Lower bounds from smaller clusters, for an exciton on a neutral donor with hole mass 12 and electron mass 1

Four point charges move in continuous three-dimensional space, with H = Σ pᵢ²/2mᵢ + Σᵢ<ⱼ qᵢqⱼ/rᵢⱼ and ħ = 1. Particles 1 to 4 have charges +1, +1, −1, −1 and masses ∞, 12, 1, 1. E is the bottom of the spectrum, with identical particles symmetric in space. Labels such as 13 name groups of particles. Bound E by splitting H.

Bounds are rounded outwards (lower ones down, upper ones up). Gaps, and percentages of them, come from the printed numbers.

If H is split into pieces, E is at least the sum of their ground energies. An attraction −g/r with kinetic energy νk²/2, where the momentum k is conjugate to the separation, has the ground energy −g²/(2ν). An isolated pair has ν = 1/mᵢ + 1/mⱼ:
attracting pairs | g | ν | energy alone
13, 14 | 1 | 1 | −0.5
23, 24 | 1 | 13/12 | −6/13

Drop the repulsions (12, 34) and divide each particle's kinetic energy equally among its attractions. Rounded down, the pairs get ν₁₃ = ν₁₄ = 0.5; ν₂₃ = ν₂₄ = 13/24, so E ≥ −½[2 × 1/0.5 + 2 × 1/(13/24)] ≥ −3.8462. Tuning the shares was found to gain under 1%.

Any combination Σcₙpₙ with cⱼ − cᵢ = 1 (and c₁ = 0) is conjugate to the separation of i and j. A semidefinite program picks
k₁₃ = 0.148p₂ + p₃ + 0.064p₄, ν₁₃ = 0.602
k₁₄ = 0.148p₂ + 0.064p₃ + p₄, ν₁₄ = 0.602
k₂₃ = −0.213p₂ + 0.787p₃ − 0.078p₄, ν₂₃ = 0.627
k₂₄ = −0.213p₂ − 0.078p₃ + 0.787p₄, ν₂₄ = 0.627
To three decimals, Σνk² is 0.083p₂² + 0.997p₃² + 0.997p₄², and twice the kinetic energy is 0.083p₂² + p₃² + p₄². Unrounded, the latter minus the former is positive semidefinite. So E ≥ −½[2 × 1/0.602 + 2 × 1/0.627] ≥ −3.2561.

A triple can also keep part of a repulsion. Each takes a positive part of the kinetic form, which fixes its three ν (rounded here, with their shares of the isolated values; the rest of each is spent in triples that lack that pair). Its energy is at least inf (hφ)/φ for its Hamiltonian h and any φ > 0 (Barta). Here log φ is a polynomial of 255 terms in compactified distances, and Bernstein expansions verify the infimum. With optimized shares:
134: potential −0.47/r₁₃ − 0.47/r₁₄ + 0.51/r₃₄, with ν₁₃ = 0.3173 (32%), ν₁₄ = 0.3173 (32%), ν₃₄ = 0.4589 (23%). Its pair 13 alone would have −0.3481, and the triple is above −0.35166.
234: potential −0.45/r₂₃ − 0.45/r₂₄ + 0.49/r₃₄, with ν₂₃ = 0.3181 (29%), ν₂₄ = 0.3181 (29%), ν₃₄ = 0.2233 (11%). Its pair 23 alone would have −0.3183, and the triple is above −0.32315.
123 (and likewise 124): potential −0.53/r₁₃ − 0.55/r₂₃ + 0.5/r₁₂, with ν₁₃ = 0.5412 (54%), ν₂₃ = 0.5704 (53%), ν₁₂ = 0.0004 (0.48%). Its pair 23 alone would have −0.2652, and the triple is above −0.33680.
So E ≥ −0.35166 − 0.32315 − 2 × 0.33680 ≥ −1.3485.

Alternatively, keep all six forces. At each distance R of its nuclei, a hydrogen molecule's electrons lie above the clamped curve W(R), which includes 1/R and is bounded below separately. Let −ε(s) be the resulting lower bound on the nuclear motion sk²/2 + W, so that ε(0) = 1.1746. Let 3 and 4 play the molecule's electrons, with an inverse mass of at least a = 1, and keep only the relative motion of 1 and 2, whose inverse masses, rounded down, add up to ν = 0.08333. Scaling gives s = ν/a ≥ 0.083, and E ≥ −ε/a = −1.0960/1 ≥ −1.0960.

From above, 200 correlated Gaussians give E ≤ −1.0623, in ball arithmetic. Relative to that energy:
pieces | E ≥ | gap | seconds
pairs, equal shares | −3.8462 | 262% | –
pairs, mixed momenta | −3.2561 | 207% | 0.02
triples | −1.3485 | 27% | 150
one hydrogen molecule | −1.0960 | 3.2% | –
Thus −1.0960 ≤ E ≤ −1.0623, from the row for one hydrogen molecule. Triples close 87% of the gap that pairs leave.

The rest is uncertified. The triples' own trial energies add up to −1.3311, so up to about 6.1% of their gap comes from bounding them, and the rest from the splitting. With the repulsions dropped, the best triples would give about −3.11. In the Gaussian state the repulsion is 0.587 (12) and 0.510 (34), or 50% of the pairs' gap of 2.1938. Each triple's mean in that state exceeds its bound. The last column is the loss, relative to |E|, of the best splitting without that triple and its copies.
triple | mean | excess, over all copies | loss without it
134 | −0.24743 | 0.10423 | 18%
234 | −0.21301 | 0.11014 | 18%
123 (×2) | −0.30093 | 0.07174 | 93%

The relaxations' optimal ⟨1/r⟩, beside the Gaussian state's:
pairs | coupling | pairs' optimum | triples' optimum | Gaussians
12 | +1 | dropped | 0.51 | 0.587
13, 14 | −1 | 1.66 | 0.86 | 0.831
23, 24 | −1 | 1.59 | 0.84 | 0.779
34 | +1 | dropped | 0.23 | 0.510